Error bounds on the C2–C5 spin correlation in ClCHCHCHCH₂

C₄H₅Cl is the planar all-trans zigzag Cl–CH–CH–CH–CH₂, numbered 1 to 5 in that order. Its chain bonds lie in the yz plane at ±30° to +y, with the even atoms towards +z, and all its angles are 120°. It has Cl1–C2 = 1.74, C2–C3 = 1.35, C3–C4 = 1.46, C4–C5 = 1.35 and C–H = 1.09 Å. Ĥ is the Coulomb Hamiltonian of 6 π electrons (40 more are frozen) in 5 orbitals: π₁² π₂² π₃² of Hartree–Fock (RHF) in cc-pVDZ, and the 2 virtual π combinations closest to the STO-3G space. Its rounded integrals define a finite-basis problem, not the continuum one. Energies are in mEh, with totals counted from E(RHF) = −613.852 Eh. The Fock levels are π₁ −513 (57% on Cl1), π₂ −435 (32% on C4), π₃ −320 (29% on C5), π₄ 196 and π₅ 362 (36% on C4). Percentages are uncertified weights of orbitals on atoms and, below, of vectors in excitations i → a of the RHF determinant (only the largest are listed).

ψ is the lowest of 50 ¹A′ states (in Cs), and A is the C2–C5 spin correlation, the scalar product of the π spins on the two atoms. Operators are projected on these states. Atomic orbitals are the valence STO-3G functions, projected on the active orbitals and Löwdin-orthogonalized. Enclose ⟨A⟩ in ψ from the means E, a and standard deviations σ, Δ of Ĥ, A in trial states φ: the normalized Møller–Plesset wavefunctions through a given order. A sharp floor under the second level may be used. Bounds are rounded outwards. Widths are taken from the printed bounds; other table entries, intermediate steps and diagnostics use unrounded values.

As an exception, ratios quoted in the text come from the printed numbers. Bounds on sin θ and the margin after ± are rounded up, and the worst-case cos θ down.

On the ¹A′ states, verified factorizations give A₋ = −0.75 ≤ A ≤ A₊ = 0.25. The determinant's Δ² = 0.253² is 28% π₃² → π₄², 9.9% π₁ π₂ → π₄² and 7.7% π₃ → π₅, and its σ² = 192² is 25% π₂ π₃ → π₄ π₅, 17% π₃² → π₄² and 12% π₁ π₃ → π₄ π₅. The second ¹A′ level (24% π₃² → π₄²), rounded down, is β = 279. A verified Cholesky factorization of Ĥ − β plus a rank-one term proves that only ψ lies below it (this step needs the whole matrix, and is not timed below).

Write ψ = φ cos θ + χ sin θ, with χ ⊥ φ. Any admixture of levels above β adds to the spread of φ's energy, so (Temple, Eckart) tan θ ≤ σ/(β − E), which for order 1 is 89.04/(279 + 40.4): at worst, sin θ = 0.2686 and cos θ = 0.9632. If B ⪰ 0 has mean b in φ, Cauchy–Schwarz gives ⟨B⟩ ≥ ⟨ψ|B|φ⟩²/b ≥ (b cos θ − Δ sin θ)²/b for a positive bracket (Weinhold). Here a = −0.053 and Δ = 0.3002. For B = A + 0.75 the bracket is 0.697×0.9632 − 0.3002×0.2686 = 0.591, so ⟨A⟩ ≥ −0.75 + 0.591²/0.697 ≈ −0.25. For B = 0.25 − A the bracket is 0.303×0.9632 − 0.3002×0.2686 = 0.211, so ⟨A⟩ ≤ 0.25 − 0.211²/0.303 ≈ 0.11. Without Δ, the bound a ± (A₊ − A₋) sin θ = −0.053 ± 0.269 is 1.5 times as wide.

The same steps for each trial state, with the milliseconds taken to find it, give:
φ | dimension | ms | E | σ | a | Δ | sin θ ≤ | lower | upper
RHF | 1 | <0.1 | 0.0 | 192 | −0.036 | 0.253 | 0.567 | −0.48 | 0.22
order 1 | 28 | 0.1 | −40.4 | 89.0 | −0.053 | 0.300 | 0.269 | −0.25 | 0.11
order 2 | 50 | 0.2 | −49.1 | 44.2 | −0.063 | 0.324 | 0.134 | −0.16 | 0.03
order 3 | 50 | 0.2 | −51.2 | 22.6 | −0.070 | 0.336 | 0.0684 | −0.119 | −0.024
order 4 | 50 | 0.3 | −51.7 | 11.5 | −0.074 | 0.342 | 0.0347 | −0.099 | −0.050
order 6 | 50 | 0.4 | −51.8 | 2.73 | −0.078 | 0.347 | 0.00825 | −0.085 | −0.072
order 8 | 50 | 0.5 | −51.8 | 0.625 | −0.0799 | 0.348 | 0.00189 | −0.0813 | −0.0786

The RHF value, −0.03608, is first excluded by order 4, and order 8 proves that correlation in this space lowers ⟨A⟩ by 0.0425 to 0.0453. ⟨A⟩ is negative, as order 3 is the first to prove. The width at order 8 is 6.1% of 0.0446, the distance from RHF's −0.0361 to the uncertified true −0.0807.

Diagonalization (uncertified) gives E₀ = −51.82 and ⟨A⟩ = −0.08075, and locates the slack. For some of the trial states, the table compares the bound on sin θ that an exact E₀ would allow with the true value, and then shows what the error χ is made of and how much it changes ⟨A⟩:
φ | E − E₀ | Eckart's √((E − E₀)/(β − E₀)) | true sin θ | χ | unsigned cosine of χ and (A − a)φ | linear term, sin 2θ ⟨χ, Aφ⟩ | ⟨A⟩ − a
order 1 | 11 | 0.19 | 0.13 | 90% doubles | 0.33 | −0.026 | −0.028
order 2 | 2.7 | 0.091 | 0.063 | 81% doubles | 0.40 | −0.017 | −0.017
order 3 | 0.63 | 0.044 | 0.030 | 74% doubles | 0.51 | −0.010 | −0.011
order 4 | 0.15 | 0.022 | 0.015 | 68% doubles | 0.64 | −0.0064 | −0.0065
order 6 | 0.0085 | 0.0051 | 0.0039 | 65% doubles | 0.87 | −0.0023 | −0.0023

At order 2, the bound on sin θ is 2.1 times the truth: it allows for an error only 331 above E₀, while the root-mean-square excitation is 699.

With order 8's sin θ ≤ 0.00189, the same quantity at some other places is bounded too:
place | range | RHF | a | Δ | lower | upper
Cl1–C2 | [−0.75, 0.25] | −0.015 | −0.01032 | 0.0876 | −0.01065 | −0.00998
C2–C3 | [−0.75, 0.25] | −0.3217 | −0.4496 | 0.371 | −0.4511 | −0.4482
C3–C4 | [−0.75, 0.25] | −0.0389 | −0.0652 | 0.336 | −0.0666 | −0.0639
C4–C5 | [−0.75, 0.25] | −0.3358 | −0.4651 | 0.367 | −0.4666 | −0.4637
Cl1–C3 | [−0.75, 0.25] | −0.014 | −0.01697 | 0.114 | −0.01741 | −0.01653
Cl1–C4 | [−0.75, 0.25] | −0.0002 | 0.00159 | 0.0642 | 0.00134 | 0.00184
Cl1–C5 | [−0.75, 0.25] | −0.003 | −0.00472 | 0.0864 | −0.00505 | −0.00439

This proves the order C4–C5 < C2–C3 < C2–C5 < C3–C4 < Cl1–C3 < Cl1–C2 < Cl1–C5 < Cl1–C4, whereas RHF puts C2–C5 above C3–C4.

Varying C2–C3, with new orbitals, order 8 gives:
C2–C3 | β − E | σ | sin θ ≤ | range | a | Δ | lower | upper
1.20 Å | 392 | 0.437 | 0.00112 | [−0.75, 0.25] | −0.0602 | 0.331 | −0.0610 | −0.0594
1.35 Å | 331 | 0.625 | 0.00189 | [−0.75, 0.25] | −0.0799 | 0.348 | −0.0813 | −0.0786
1.50 Å | 283 | 0.844 | 0.00299 | [−0.75, 0.25] | −0.1026 | 0.365 | −0.1049 | −0.1004
1.60 Å | 259 | 1.00 | 0.00387 | [−0.75, 0.25] | −0.1190 | 0.376 | −0.1219 | −0.1160

So ⟨A⟩ falls at each step from 1.20 Å to 1.60 Å.